Deep tunnelling of ND₃ in ammonia–boron trifluoride

The ND₃ group of ammonia–boron trifluoride (SMILES [NH3+][B-](F)(F)F) turns about its N–B bond. In cm⁻¹, on 2π-periodic functions,

H = −3.2 d²/dφ² + V, V = 360(1 − cos 3φ)/2 − 7(1 − cos 6φ)/2.

V was fitted to MP2/def2-TZVPP energies along a relaxed scan, and F = 3.2 comes from the reduced moment of inertia; the rounded numbers define H.

The ground state, of energy E₀, has period 2π/3. The lowest level whose state gains a phase exp(2πi/3) over that angle lies higher by δ. Bound δ without subtracting two energies. All claims are about this model, not about experiment.

Bounds on E₀, δ and the integrals M and R are rounded outwards (lower ones down, upper ones up), but the tabulated q± and ψ± to the nearest. Ratios, percentages and bounds on δ come from the printed numbers.

Put θ = 3φ, let ψ be the ground state, and write M = ∫ψ² dθ and R = ∫ψ⁻² dθ over one period. Write the other state as fψ, with f(θ + 2π) = exp(2πi/3)f(θ). Then δ = min 28.8∫ψ²|f′|²/∫ψ²|f|². Over any period f changes by √3|f|, so by Cauchy–Schwarz 3|f|² ≤ R∫ψ²|f′|², and δ ≥ 86.4/(MR). Since 4·7 < 360, V rises all the way from θ = 0 to π, and ψ falls. Now try f = 1 + (exp(2πi/3) − 1)t, with t(θ) = R⁻¹∫₀^θ ψ⁻². It has |f|² = 1 − 3t(1 − t), and ψ²t ≤ θ/R up to π, so ∫ψ²|f|² ≥ M − 3π²/R and δ ≤ 86.4/(MR − 3π²).

A rough E₀ is enough. With c = cos θ, exp(1.6c) has local energy 99.272 − 133.92c + 80.728c² ≥ 43.7, which is Barta's lower bound. The state cos^6(θ/2) has ⟨c⟩ = 6/7 and energy 28.8·6²/44 + 360/14 − 7·13/(7·8) ≈ 23.56 + 25.71 − 1.63. So 43.7 ≤ E₀ ≤ 47.7.

Start at the barrier top with ψ = 1, ψ′ = 0, and follow ψ″ = qψ, q = (V − E₀)/28.8, into the well. By Sturm's comparison a larger q makes ψ larger. On 4 steps of 45°, use q₊ = (max V − 43.7)/28.8 or q₋ = (min V − 47.7)/28.8, with values of ψ± at each step's end:

θ | V | q₋ | q₊ | ψ₋ | ψ₊
180° to 135° | 360.0 to 303.8 | 8.892 | 10.98 | 5.25 | 6.79
135° to 90° | 303.8 to 173.0 | 4.351 | 9.031 | 32.3 | 75.1
90° to 45° | 173.0 to 49.2 | 0.05280 | 4.490 | 86.6 | 477
45° to 0° | 49.2 to 0.0 | −1.656 | 0.1917 | held | 1330

The first entries are cosh(2.982π/4) and cosh(3.314π/4). ψ₋ is held constant from the step on which it would turn down, since the true ψ keeps rising. Integrating exactly, M ≤ 2∫ψ₊² ≤ 1450000 and R ≤ 2∫ψ₋⁻² ≤ 0.674, which already proves δ ≥ 8.84×10⁻⁵ cm⁻¹. The table refines the steps, and its starred rows use 47.431 ≤ E₀ ≤ 47.433, from 9 plane waves and a Schur complement.

steps | M | R | δ | upper/lower | time
4 | [18100, 1450000] | [0.603, 0.674] | [8.84×10⁻⁵, 0.00794] | 90 | <1 ms
20 | [134000, 357000] | [0.6062, 0.6154] | [0.000393, 0.00107] | 2.7 | 2 ms
100 | [187000, 260000] | [0.6075, 0.6125] | [0.000542, 0.000761] | 1.40 | 8 ms
500 | [200000, 244000] | [0.6078, 0.6121] | [0.000578, 0.000711] | 1.23 | 40 ms
2500 | [203000, 241000] | [0.6079, 0.6120] | [0.000585, 0.000701] | 1.20 | 200 ms
2500* | [205300, 206800] | [0.611660, 0.611701] | [0.0006830, 0.0006883] | 1.0078 | 200 ms
20000* | [205960, 206150] | [0.6116769, 0.6116838] | [0.00068517, 0.00068598] | 1.0012 | 1.4 s

At 2500 steps the rough E₀ accounts for 96% of ln(upper/lower). In the end E₀ is known to 0.002 cm⁻¹ and δ to 8.1×10⁻⁷, or 0.12% of itself; subtraction would need both levels to 9 digits (uncertified, it gives 0.00068551). Half a tunnelling period of the ND₃ group in ammonia–boron trifluoride is about 2.4×10⁻⁸ s. Mathieu's deep-well formula 172.8·√(2/π)·s^(3/4)·exp(−4√s), with s = 360/28.8 ≈ 12.5000 and the term −7(1 − cos 6φ)/2 ignored, gives 0.000661, or 0.965 times the lower bound.

Gaps and ratios use the printed bounds unless stated. Intermediate decimals and uncertified values are each rounded from full precision. The final bounds are the row with 20000 steps, and the worked staircase is the first row.